Slowest relaxation of a stirred mixture of 4 species

N particles react by
A + B ⇌ A + C, k = 1 forward, 1 back
A + C ⇌ A + D, k = 2 forward, 4 back
2B ⇌ B + C, k = 1 forward, 1 back
2B ⇌ B + D, k = 1 forward, 2 back
C + D ⇌ 2D, k = 1 forward, 2 back
at rates k·nn′/N, or k·n(n − 1)/N for like reactants. Bound the master equation's least nonzero decay rate Δ, over all compositions, as N → ∞.

All bounds are rounded outwards (lower ones down, upper ones up). The percentage width comes from the printed bounds.

Write dp/dt = −Hp/N. Detailed balance holds at A:B:C:D = 1:2:2:1, so H is similar to a sum of positive terms hᵢⱼ, one for each pair of particles. It conserves n(B) + n(C) + n(D). Two particles: H = [[1,−1,0], [−1,3,−4], [0,−2,4]] on AB,AC,AD; H = [[4,−1,−2], [−2,1,0], [−2,0,2]] on BB,BC,BD; H = [[1,−4], [−1,4]] on CD,DD; and H = 0 on any other pair. So a pair term has norm at most 6.45.

Upper bounds. The fractions obey a′ = 0, b′ = −ab + ac − 2b² + bc + 2bd, c′ = ab − 3ac + 4ad + b² − bc − cd + 2d², d′ = 2ac − 4ad + b² − 2bd + cd − 2d². Near an equilibrium, linear observables are eigenfunctions up to an error of order 1/√N, so each nonzero eigenvalue x of the linearized dynamics is at least Δ. Among the species present, its matrix is minus the Jacobian. For absent species it is instead minus the rate matrix of one such particle in that background, which counts as lost when a reaction leaves two of them. A search for equilibria with low x gave these examples. By composition A:B:C:D,
0:0:1:0 has [[3,0,0,0], [0,1,0,0], [0,0,0,0], [0,0,0,1]], x(x − 1)²(x − 3) = 0, so Δ ≤ 1.
0:0:2:1 has [[2,0,0,0], [0,4,0,0], [0,0,1,−2], [0,0,−1,2]]/3, x(3x − 2)(x − 1)(3x − 4) = 0, so Δ ≤ 2/3.
0:2:2:1 has [[0,0,0,0], [0,4,−2,−4], [0,−2,3,−2], [0,−2,−1,6]]/5, x²(x − 1)(5x − 8) = 0, so Δ ≤ 1.
1:12:12:6 has [[0,0,0,0], [0,25,−13,−24], [0,−13,21,−16], [0,−12,−8,40]]/31, x²(961x² − 2666x + 1780) = 0, so Δ ≤ (43 − √69)/31 ≤ 1.120.
1:2:2:1 has [[0,0,0,0], [0,5,−3,−4], [0,−3,6,−6], [0,−2,−3,10]]/6, x²(12x² − 42x + 35) = 0, so Δ ≤ (21 − √21)/12 ≤ 1.369.
1:4:4:2 has [[0,0,0,0], [0,9,−5,−8], [0,−5,9,−8], [0,−4,−4,16]]/11, x²(11x − 14)(11x − 20) = 0, so Δ ≤ 14/11.

Lower bounds. H² sums products of pair terms that coincide (≥ 0), share one particle (T) or are disjoint (R ≥ 0). If T + tR ≥ κH for n particles and some fixed t, averaging over the n-subsets of N particles gives T + tR(n − 3)/(N − 3) ≥ κH(N − 2)/(n − 2). For large N the left side is at most H², so Δ ≥ κ/(n − 2). For n = 3, κ is the least generalized eigenvalue away from the zero mode. On the classes of connected states on which H acts:
AAB,AAC,AAD: H = [[2,−2,0], [−2,6,−8], [0,−4,8]], T = [[4,−8,8], [−8,36,−56], [4,−28,48]], κ² − 8κ + 10 = 0, κ = 4 − √6
ABB,ABC,ABD,ACC,ACD,ADD: H = [[6,−2,−2,0,0,0], [−4,5,−4,−2,0,0], [−2,−2,7,0,−1,0], [0,−1,0,6,−4,0], [0,0,−1,−4,8,−12], [0,0,0,0,−3,12]], T = [[22,−9,−10,4,2,0], [−18,20,−16,−14,8,0], [−10,−8,28,8,−11,4], [4,−7,8,18,−28,48], [2,4,−11,−28,70,−164], [0,0,1,12,−41,112]], 186κ⁵ − 3869κ⁴ + 25575κ³ − 64435κ² + 48859κ − 2652 = 0, κ = 0.05872
BBB,BBC,BBD,BCC,BCD,BDD: H = [[12,−2,−4,0,0,0], [−6,6,0,−2,−2,0], [−6,0,8,0,−1,−4], [0,−2,0,2,0,0], [0,−2,−2,0,4,−4], [0,0,−2,0,−1,8]], T = [[114,−26,−56,4,8,16], [−78,28,20,−6,−8,8], [−84,10,60,0,−3,−36], [12,−6,0,2,0,0], [24,−8,−6,0,10,−28], [12,2,−18,0,−7,40]], 13κ⁵ − 257κ⁴ + 1511κ³ − 2881κ² + 1088κ − 66 = 0, κ = 0.07497
CCD,CDD,DDD: H = [[2,−4,0], [−2,6,−12], [0,−2,12]], T = [[2,−12,48], [−6,38,−156], [4,−26,108]], κ² − 10κ + 1 = 0, κ = 5 − 2√6
So Δ ≥ 0.0587.
For n = 4, t = 1, κ is the least generalized eigenvalue away from the zero mode. On the classes of connected states on which H acts:
AAAB,AAAC,AAAD: H = [[3,−3,0], [−3,9,−12], [0,−6,12]], T + R = [[12,−24,24], [−24,108,−168], [12,−84,144]], κ² − 16κ + 40 = 0, κ = 8 − 2√6
AABB,AABC,AABD,AACC,AACD,AADD: H = [[8,−3,−2,0,0,0], [−6,9,−8,−4,0,0], [−2,−4,12,0,−2,0], [0,−2,0,12,−8,0], [0,0,−2,−8,15,−20], [0,0,0,0,−5,20]], T + R = [[56,−30,−12,12,4,0], [−60,96,−104,−68,40,0], [−12,−52,124,32,−46,24], [12,−34,32,144,−160,160], [4,20,−46,−160,304,−568], [0,0,6,40,−142,384]], κ = 1.814
the 10 states connected to ABBB: κ = 0.2214
the 10 states connected to BBBB: κ = 0.2331
CCCD,CCDD,CDDD,DDDD: H = [[3,−4,0,0], [−3,8,−12,0], [0,−4,15,−24], [0,0,−3,24]], T + R = [[6,−24,48,0], [−18,84,−216,288], [12,−72,270,−816], [0,12,−102,528]], (κ − 10)(κ² − 25κ + 6) = 0, κ = (25 − √601)/2
So Δ ≥ 0.110.

Lower bounds on Δ as n grows. Knabe's version uses only the n-particle gap ε and the pair term's norm, and the other columns are κ/(n − 2):
n | largest matrix | gap ε of H ≥ | Knabe (ε − 6.45)/(n − 2) | t = 0 | t = 1 | t = 100 | seconds
3 | 6 | 1.82 | none | 0.0587 | 0.0587 | 0.0587 | 0.04
4 | 10 | 2.262 | none | 0.0771 | 0.110 | 0.196 | 0.05
5 | 15 | 2.684 | none | 0.0891 | 0.141 | 0.288 | 0.06
7 | 28 | 3.62 | none | 0.100 | 0.181 | 0.455 | 0.09
10 | 55 | 5.268 | none | 0.101 | 0.241 | 0.647 | 0.1
15 | 120 | 8.452 | 0.154 | 0.101 | 0.338 | 0.6632 | 0.4
25 | 325 | 15.2 | 35/92 | 0.101 | 0.522 | 0.6652 | 4

So 0.6652 ≤ Δ ≤ 2/3, a width of 0.22% of the upper bound. A worst state (uncertified) at n = 25, t = 100 has mean composition 4:≈0:64:32%, against 0:0:67:33% for the best equilibrium above.